Proving the ground-state spin of an octahedron as a site energy varies

The six sites have one orbital each, and the 12 bonds are 1–2–3–4–5, 1–4, 1–5, 1–6, 2–5, 2–6, 3–5, 3–6 and 4–6. The Hamiltonian is H = −t Σ hᵢⱼ + U Σ nᵢ↑nᵢ↓, where hᵢⱼ = Σσ (c†ᵢσ cⱼσ + h.c.) hops along a bond. Here t = −1 and U = 4, so energies are in units of |t|.

Let H(λ) be this Hamiltonian with the energy of sites 1, 2 and 3 raised by λ. E(S) is the finite model's lowest energy with four electrons and total spin S. Which spin is lowest at each point of 3 ≤ λ ≤ 6?

Lower bounds are rounded down, intervals where the spin is proved are rounded inwards, and those that contain a crossing outwards. Percentages come from the printed intervals.

Values on a grid prove nothing in between, but each E is a minimum of functions linear in λ, and so is concave. It therefore lies above the chord through any two lower bounds, between their points, and below the straight line ⟨H(λ)⟩ of any one trial state, whose slope is that state's occupation of the shifted sites. The lower bounds below come from verified Cholesky factorizations (the numbers of multiplets are 105 for S = 0 and 105 for S = 1; 0.09 s in all), and the lines from the lowest state at each point, rounded upwards.

λ | E(0) ≥ | line above E(0) | E(1) ≥ | line above E(1) | other spins ≥
3 | −1.5307 | −5.3365 + 1.2687λ | −1.1350 | −4.107 + 0.9908λ | 0.0946
4 | −0.3798 | −4.506 + 1.0316λ | −0.2847 | −3.1274 + 0.7107λ | 1.3141
4.3 | −0.0815 | −4.1951 + 0.9567λ | −0.0832 | −2.8109 + 0.6344λ | 1.6700
4.4 | 0.0129 | −4.083 + 0.931λ | −0.0209 | −2.7077 + 0.6107λ | 1.7877
5 | 0.4949 | −2.1949 + 0.538λ | 0.3069 | −2.1301 + 0.4875λ | 2.4857
6 | 0.9718 | −1.5515 + 0.4206λ | 0.7170 | −1.3456 + 0.3438λ | 3.6212

The lines above E(1) from λ = 5 and 6 meet at λ ≈ 5.4593, at a height of 0.5313. The nearest rival chord, under E(0), is at 0.7139 there and clears both ends too, so S = 1 on that whole interval. Between λ = 4 and 4.3, the chord under E(1) minus the line −4.506 + 1.0316λ above E(0) goes from 0.0949 to −0.01308, which gives S = 0 from 4 up to 4.263. Between λ = 4.3 and 4, the chord under E(0) minus the line −2.8109 + 0.6344λ above E(1) goes from 0.00148 to −0.1065, which gives S = 1 from 4.3 down to 4.296. The points were chosen one at a time, each near the middle of a long stretch that was still open. Using every interval's chords and the lines from its two ends, they decide this much:

point added | proved | share of the range left open
3 and 6 | S = 0 on (3, 3.6); S = 1 on (5.49, 6) | 63%
5 | S = 0 on (3, 3.72); S = 1 on (4.65, 6) | 31%
4 | S = 0 on (3, 4.21); S = 1 on (4.52, 6) | 10%
4.4 | S = 0 on (3, 4.27); S = 1 on (4.31, 6) | 1.3%
4.3 | S = 0 on (3, 4.293); S = 1 on (4.296, 6) | 0.10%

The singlet and the triplet cross somewhere in 4.293 ≤ λ ≤ 4.296. At λ = 4.3 their lines' slopes are 0.9567 and 0.6344, so raising λ favours the triplet.